Bounds without integrals for a well between two plateaus

(a) A particle on the line has H = −d²/dx² + V with V = 4 tanh⁴x − (1/2) tanh x (ħ²/2m = 1). E₀ is its lowest energy. Enclose E₀ between the extremes of local energies.
(b) As in (a), with V = 20 tanh⁴x − (1/2) tanh x.

Bounds are rounded outwards (lower ones down, upper ones up). Gaps and percentages come from the rounded numbers as printed.

(a) Put t = tanh x ∈ (−1, 1), so that t′ = 1 − t² and V = 4t⁴ − t/2, which tends to 9/2 on the left and 7/2 on the right.

The positive function φ = exp(−∫W dx) has the local energy U = Hφ/φ = V + W′ − W². Barta's inequality gives E₀ ≥ inf U. If φ has finite energy, its energy is an average of U, so E₀ ≤ sup U too.

With W = bt³ + at, U = −b²t⁶ + (−2ab − 3b + 4)t⁴ + (−a² − a + 3b)t² − t/2 + a, and inf U is largest near a = 0.914 and b = 0.731. For W = 3t³/4 + 7t/8,
  W′ = −9t⁴/4 + 11t²/8 + 7/8 and W² = 9t⁶/16 + 21t⁴/16 + 49t²/64
  U = −9t⁶/16 + 7t⁴/16 + 39t²/64 − t/2 + 7/8
  U − 3/4 = −9t⁶/16 + 7t⁴/16 + 39t²/64 − t/2 + 1/8 = (t − 1/3)²[(1 − t)[(t + 1)[(9/16)(t + 1/3)² + 1/4] + 1/6] + 139/576] + (233/5184 − 37t/864) ≥ 0
so E₀ ≥ 3/4 = 0.75.

The same form can make sup U small instead. For W = 3t³/5 + 6t/5,
  W′ = −9t⁴/5 + 3t²/5 + 6/5 and W² = 9t⁶/25 + 36t⁴/25 + 36t²/25
  U = −9t⁶/25 + 19t⁴/25 − 21t²/25 − t/2 + 6/5
  4/3 − U = 9t⁶/25 − 19t⁴/25 + 21t²/25 + t/2 + 2/15 = (t + 1/3)²[(t + 5/6)²[(9/25)(t − 7/6)² + 1/50] + (14t/75 + 917/3600)] + (59t/1350 + 133/2025) ≥ 0
so E₀ ≤ 4/3 < 1.34. Here W runs from −9/5 to 9/5, so φ decays at both ends.

With W = kt³ + bt + a, U = −k²t⁶ + (−2bk − 3k + 4)t⁴ − 2akt³ + (−b² − b + 3k)t² − (2ab + 1/2)t + b − a², and inf U is largest near a = −0.201, b = 1.07 and k = 0.610. For W = 3t³/5 + 16t/15 − 1/5,
  W′ = −9t⁴/5 + 11t²/15 + 16/15 and W² = 9t⁶/25 + 32t⁴/25 − 6t³/25 + 256t²/225 − 32t/75 + 1/25
  U = −9t⁶/25 + 23t⁴/25 + 6t³/25 − 91t²/225 − 11t/150 + 77/75
  U − 24/25 = (t + 2/3)²[(t − 1/2)²[(t + 1)(12/25 − 9t/25) + 433/8900] + (54/445)(t − 91/360)²] + (27/4000)(t − 22/27)² ≥ 0
so E₀ ≥ 24/25 = 0.96.

So 0.96 ≤ E₀ ≤ 1.34, a gap of 33% of the zero-point energy (1.14). Numerically (uncertified) E₀ ≈ 1.022. On the same scale the lower bounds 0.75 and 0.96 miss it by 24% and 5.4%, and the upper by 28%.

(b) Put t = tanh x ∈ (−1, 1), so that t′ = 1 − t² and V = 20t⁴ − t/2, which tends to 41/2 on the left and 39/2 on the right.

With W = bt³ + at, U = −b²t⁶ + (−2ab − 3b + 20)t⁴ + (−a² − a + 3b)t² − t/2 + a, and inf U is largest near a = 2.12 and b = 2.07. For W = 13t³/6 + 2t,
  W′ = −13t⁴/2 + 9t²/2 + 2 and W² = 169t⁶/36 + 26t⁴/3 + 4t²
  U = −169t⁶/36 + 29t⁴/6 + t²/2 − t/2 + 2
  U − 23/12 = −169t⁶/36 + 29t⁴/6 + t²/2 − t/2 + 1/12 = (t − 1/4)²[(1 − t)[(t + 1)[(169/36)(t + 1/4)² + 43/96] + 43/192] + 977/3072] + (1/32)(t + 55/384)² + 1303/524288 ≥ 0
so E₀ ≥ 23/12 > 1.91.

The same form can make sup U small instead. For W = 13t³/6 + 7t/3,
  W′ = −13t⁴/2 + 25t²/6 + 7/3 and W² = 169t⁶/36 + 91t⁴/9 + 49t²/9
  U = −169t⁶/36 + 61t⁴/18 − 23t²/18 − t/2 + 7/3
  39/16 − U = (3/5)(t + 5/12)² + (169/36)t²(t² − 3/8)² + 19t⁴/144 + 203t²/11520 ≥ 0
so E₀ ≤ 39/16 < 2.44. Here W runs from −9/2 to 9/2, so φ decays at both ends.

With W = kt³ + bt + a, U = −k²t⁶ + (−2bk − 3k + 20)t⁴ − 2akt³ + (−b² − b + 3k)t² − (2ab + 1/2)t + b − a², and inf U is largest near a = −0.101, b = 2.22 and k = 1.97. For W = 48t³/25 + 56t/25 − 1/10,
  W′ = −144t⁴/25 + 88t²/25 + 56/25 and W² = 2304t⁶/625 + 5376t⁴/625 − 48t³/125 + 3136t²/625 − 56t/125 + 1/100
  U = −2304t⁶/625 + 3524t⁴/625 + 48t³/125 − 936t²/625 − 13t/250 + 223/100
  U − 21/10 = (t − 3/8)²[(t + 5/12)²[(t + 1)(2496/625 − 2304t/625) + 6734/24625] + (24642/123125)(t + 188/333)²] + (97t/8000 + 5393/320000) ≥ 0
so E₀ ≥ 21/10 = 2.1.

So 2.10 ≤ E₀ ≤ 2.44, a gap of 15% of the zero-point energy (2.28). Numerically (uncertified) E₀ ≈ 2.206. On the same scale the lower bounds 1.91 and 2.10 miss it by 13% and 4.6%, and the upper by 10%.